Order of two Bloch levels at Γ in a tetragonal lattice with space group P4₂/nmc

A particle in the infinite continuum has H = −∇² + V, with

V = −0.4 C₁ + 0.4 C₂
C₁ = sin x sin z − sin y sin z
C₂ = sin x sin 2z + sin y sin 2z

The coordinates are the phases bᵢ·r of the cell's reciprocal basis, so ∇² = ∂x² + ∂y² + 0.25∂z², with energies in units of ħ²b₁²/2m. Reciprocal vectors G = (h, j, l) have integer entries, and |G|² = h² + j² + 0.25l².

At Bloch vector k = (0, 0, 0), sector A is even under (x, y, z) → (−x + π, y, z) and (x + π, y + π, −z), and odd under (y, x, z + π). Sector B is even under (x, −y + π, z), and odd under (−y + π, −x + π, z + π) and (x + π, y + π, −z). Bound their lowest levels, E_A and E_B, and Δ = E_B − E_A.

Bounds are rounded outwards (lower ones down, upper ones up). Percentages, and bounds on Δ for this V, come from the printed numbers.

Term by term V ≥ −(0.4×2 + 0.4×2) = −1.6, and subdividing the cell proves V ≥ v = −0.801.

Sector A has symmetrized waves of kinetic energy 0.25, 1.25, 2, …, of which eleven are needed.

function | kinetic energy t | mean square
f₁ = cos z | 0.25 | 1/2
f₂ = sin x sin z + sin y sin z | 1.25 | 1/2
f₃ = sin x sin 2z − sin y sin 2z | 2 | 1/2
f₄ = sin x sin y cos z | 2.25 | 1/8
f₅ = cos 3z | 2.25 | 1/2
f₆ = sin x sin 3z + sin y sin 3z | 3.25 | 1/2
f₇ = cos 2x − cos 2y | 4 | 1
f₈ = cos 2x cos z + cos 2y cos z | 4.25 | 1/2
f₉ = sin x sin y cos 3z | 4.25 | 1/8
f₁₀ = cos 2x cos 2z − cos 2y cos 2z | 5 | 1/2
f₁₁ = cos 2x cos 3z + cos 2y cos 3z | 6.25 | 1/2

C₁f₁ = (1/2) f₃
C₂f₁ = (1/2) f₂ + (1/2) f₆
Vf₁ = 0.2 f₂ − 0.2 f₃ + 0.2 f₆
C₁f₂ = −(1/4) f₇ + (1/4) f₁₀
C₂f₂ = (1/2) f₁ + f₄ − (1/2) f₅ − (1/4) f₈ − f₉ + (1/4) f₁₁
Vf₂ = 0.2 f₁ + 0.4 f₄ − 0.2 f₅ + 0.1 f₇ − 0.1 f₈ − 0.4 f₉ − 0.1 f₁₀ + 0.1 f₁₁

So f₁ has energy θ = 0.25, and squared couplings (after normalization) w₂ = 0.2² = 0.04, w₃ = 0.2² = 0.04 and w₆ = 0.2² = 0.04. Orthogonal to f₁ and f₂, H ≥ t + v ≥ 2 − 0.801 = 1.199. So E = 0.154 is a lower bound if the Schur complement of H − E on f₁ and f₂ is nonnegative. Each other function lowers that by at most the product of its couplings over t + v − E, which leaves 1/2 × [[a, b], [b, c]], with
a = 0.096 − 0.04/1.045 − 0.04/2.295 ≥ 0.0402
c = 1.096 − 0.08/1.295 − 0.02/3.045 − 0.05/3.295 − 0.01/4.045 − 0.01/5.295 ≥ 1.0081
b = 0.2
As a > 0 and ac ≥ b², E_A ≥ 0.154. From above, f₁ + u f₂ has energy (0.25 + 0.4 u + 1.25 u²)/(1 + u²), and u = −0.19 gives E_A ≤ 0.212.

Sector B starts at t = 0.25, 1, 1.25, …, of which eight are needed.

function | t | mean square
g₁ = sin z | 0.25 | 1/2
g₂ = sin x − sin y | 1 | 1
g₃ = sin x cos z + sin y cos z | 1.25 | 1/2
g₄ = sin x cos 2z − sin y cos 2z | 2 | 1/2
g₅ = sin x sin y sin z | 2.25 | 1/8
g₆ = sin x cos 3z + sin y cos 3z | 3.25 | 1/2
g₇ = cos 2x sin z + cos 2y sin z | 4.25 | 1/2
g₈ = cos 2x sin 2z − cos 2y sin 2z | 5 | 1/2

C₁g₁ = (1/2) g₂ − (1/2) g₄
C₂g₁ = (1/2) g₃ − (1/2) g₆
Vg₁ = −0.2 g₂ + 0.2 g₃ + 0.2 g₄ − 0.2 g₆
C₁g₂ = g₁ − 2 g₅ − (1/2) g₇
C₂g₂ = −(1/2) g₈
Vg₂ = −0.4 g₁ + 0.8 g₅ + 0.2 g₇ − 0.2 g₈

Here θ = 0.25, and w₂ = 0.2²×2 = 0.08, w₃ = 0.2² = 0.04, w₄ = 0.2² = 0.04 and w₆ = 0.2² = 0.04. Keeping g₁ and g₂, with E = 0.019 below 1.25 − 0.801:
a = 0.231 − 0.04/0.43 − 0.04/1.18 − 0.04/2.43 ≥ 0.0876
c = 1.962 − 0.16/1.43 − 0.04/3.43 − 0.04/4.18 ≥ 1.8288
b = −0.4
As a > 0 and ac ≥ b², E_B ≥ 0.019. From above, g₁ + u g₂ has energy (0.25 − 0.8 u + 2 u²)/(1 + 2 u²), and u = 0.24 gives E_B ≤ 0.156.

So far −0.193 ≤ Δ ≤ 0.002, which leaves the order open. Now let P project on a sector's n functions of least kinetic energy, listed above or not. Ritz's upper bound ignores the rest. Schur's lower bound keeps the couplings to them, but lowers V to −0.801 among them. Aronszajn's lowers W = V + 0.801 ≥ 0 to WP(PWP)⁻¹PW, and also bounds the second level, which Temple's inequality needs.

sector | n | Ritz (upper) | Schur | Aronszajn | Temple | (upper − best lower)/splitting | time
A | 1 | 0.25 | 0.08 | 0.10 | −0.12 | 175% | 5 ms
A | 3 | 0.191 | 0.169 | 0.170 | 0.139 | 25% | 3 ms
A | 7 | 0.17522 | 0.17438 | 0.17441 | 0.17182 | 0.95% | 4 ms
A | 17 | 0.174594 | 0.174518 | 0.174520 | 0.174055 | 0.086% | 3 ms
A | 40 | 0.17452584 | 0.17452577 | 0.17452577 | 0.17452502 | 8.2×10⁻⁵% | 5 ms
B | 1 | 0.25 | −0.12 | −0.05 | −1.83 | 350% | 3 ms
B | 3 | 0.124 | 0.072 | 0.076 | 0.017 | 56% | 3 ms
B | 7 | 0.0918 | 0.0881 | 0.0884 | 0.0772 | 4.0% | 3 ms
B | 16 | 0.088902 | 0.088833 | 0.088834 | 0.088330 | 0.079% | 3 ms
B | 37 | 0.08883971 | 0.08883963 | 0.08883963 | 0.08883858 | 9.3×10⁻⁵% | 5 ms

Hence −0.08568621 ≤ Δ ≤ −0.08568606, and B is lower. Among all the levels at this k (uncertified), E_A is band 3 and E_B is band 2.

First-order perturbation theory gives Δ = 0, missing the splitting. Second order gives 0.25 − 0.04/1 − 0.04/1.75 − 0.04/3 ≈ 0.17381 for A, which is provably too low, by about 0.84% of |Δ|. For B it gives 0.25 − 0.08/0.75 − 0.04/1 − 0.04/1.75 − 0.04/3 ≈ 0.06714, which is provably too low, by about 25% of |Δ|.

With λV in place of V, the two unrounded second-order sums predict Δ ≈ −0.1067 λ².

λ | predicted | certified Δ
−1 | −0.107 | [−0.0857, −0.0856]
0.25 | −0.00667 | [−0.00656, −0.00655]
0.5 | −0.0267 | [−0.0251, −0.0250]
1 | −0.107 | [−0.0857, −0.0856]
2 | −0.427 | [−0.228, −0.227]
4 | −1.71 | [−0.422, −0.421]